Bound states of a network with five attractive vertices and two leads

The wires are CD, DH, EG, FI, GH of length 1; AB, BC, CE, CF, HJ of length 2. Half-infinite leads start at E and H. A continuous ψ has the energy ∫ψ′² + Σαψ(vertex)², with α = −1 at D, F, G, I and J; α = 0 at C, E and H; α = 2 at A and B. Count the levels λ = −κ² below the continuum, and bound them.

Bounds on λ and κ are rounded outwards (lower ones down, upper ones up), and for the supersolution κ coth κℓ is rounded down and κ/sinh κℓ up. Percentages and factors come from the printed bounds, and are rounded up.

For given vertex values, named after the vertices, the least energy is approached with ψ linear on the wires and nearly constant on the leads:

5A²/2 + 3B² + 5C²/2 + D² + 3E²/2 + F²/2 + G² + 5H²/2 − J²/2 − AB − BC − 2CD − CE − CF − 2DH − 2EG − 2FI − 2GH − HJ
= (5/2)(A − B/5)² + (29/10)(B − 5C/29)² − (1/2)(J + H)² + (D − C − H)² + (3/2)(E − C/3 − 2G/3)² + (1/2)(F − C − 2I)² − 2(I + C/2)² + (217/174)(C − 58G/217 − 174H/217)² + (53/217)(G − 275H/53)² − (285/53)H².

With three negative squares, there are exactly three negative levels.

Cutting every wire at its midpoint lowers all levels, and forcing ψ = 0 at a vertex's neighbours raises the lowest. Either way, each attractive vertex is left at the centre of a star, whose κ solves one equation.

vertex | cut star | pinned star
D, G | κ[2 tanh(κ/2)] = 1, κ ≤ 1.044 | unbound: Σ1/ℓ = 2 ≥ 1
F | κ[tanh(κ/2) + tanh(κ)] = 1, κ ≤ 0.888 | unbound: Σ1/ℓ = 3/2 ≥ 1
I | κ[tanh(κ/2)] = 1, κ ≤ 1.544 | unbound: Σ1/ℓ = 1 ≥ 1
J | κ[tanh(κ)] = 1, κ ≤ 1.2 | κ[coth(2κ)] = 1, κ ≥ 0.957

So −2.39 ≤ λ₁ ≤ −0.915.

For given vertex values, the least energy plus κ²∫ψ² is a quadratic form. Its matrix Q has the diagonal α + κ×(leads) + Σκ coth κℓ and the off-diagonals −κ/sinh κℓ. At κ = 1.17, (κ coth κℓ, κ/sinh κℓ) is (1.419, 0.804) for ℓ = 1; (1.191, 0.228) for ℓ = 2. Rounded down and applied to (1, 1, 2, 2, 1, 26, 1, 1, 50, 2), Q gives

A: 3.191×1 − 0.228×1 = 2.963
B: 4.382×1 − 0.228×(1 + 2) = 3.698
C: 4.992×2 − 0.228×(1 + 1 + 26) − 0.804×2 = 1.992
D: 1.838×2 − 0.804×(2 + 1) = 1.264
E: 3.780×1 − 0.228×2 − 0.804×1 = 2.52
F: 1.610×26 − 0.228×2 − 0.804×50 = 1.204
G: 1.838×1 − 0.804×(1 + 1) = 0.23
H: 5.199×1 − 0.804×(2 + 1) − 0.228×2 = 2.331
I: 0.419×50 − 0.804×26 = 0.046
J: 0.191×2 − 0.228×1 = 0.154

Such a positive vector with no negative row (a supersolution) makes Q positive semidefinite, so λ₁ ≥ −1.3689. In general Q has one negative pivot for each level below −κ². Take the pivots from A to J.

At κ = 1.159 they are 3.18, 4.35, 4.95, 1.69, 3.74, 1.58, 1.65, 4.38, 0.00074, 0.169, and at 1.158 the negative one is I's −0.00064, so −1.3433 ≤ λ₁ ≤ −1.3409.
At κ = 0.983 they are 3.02, 4.02, 4.35, 1.44, 3.29, 1.31, 1.38, 3.56, −0.258, 0.00019, and at 0.982 the negative ones are I's −0.26 and J's −0.00076, so −0.9663 ≤ λ₂ ≤ −0.9643.
At κ = 0.348 they are 2.58, 3.07, 2.71, 0.725, 1.85, 0.493, 0.553, −0.775, −1.25, 0.0054, and at 0.347 the negative ones are H's −0.79, I's −1.3 and J's −0.0031, so −0.12111 ≤ λ₃ ≤ −0.12040.

Against those upper bounds, κ² of the deepest cut stars overstates the binding energies by at most 78%, 50% and a factor of 9.1, and the supersolution, with κ set just above the numerical ground state's, overstates the first by at most 2.1%.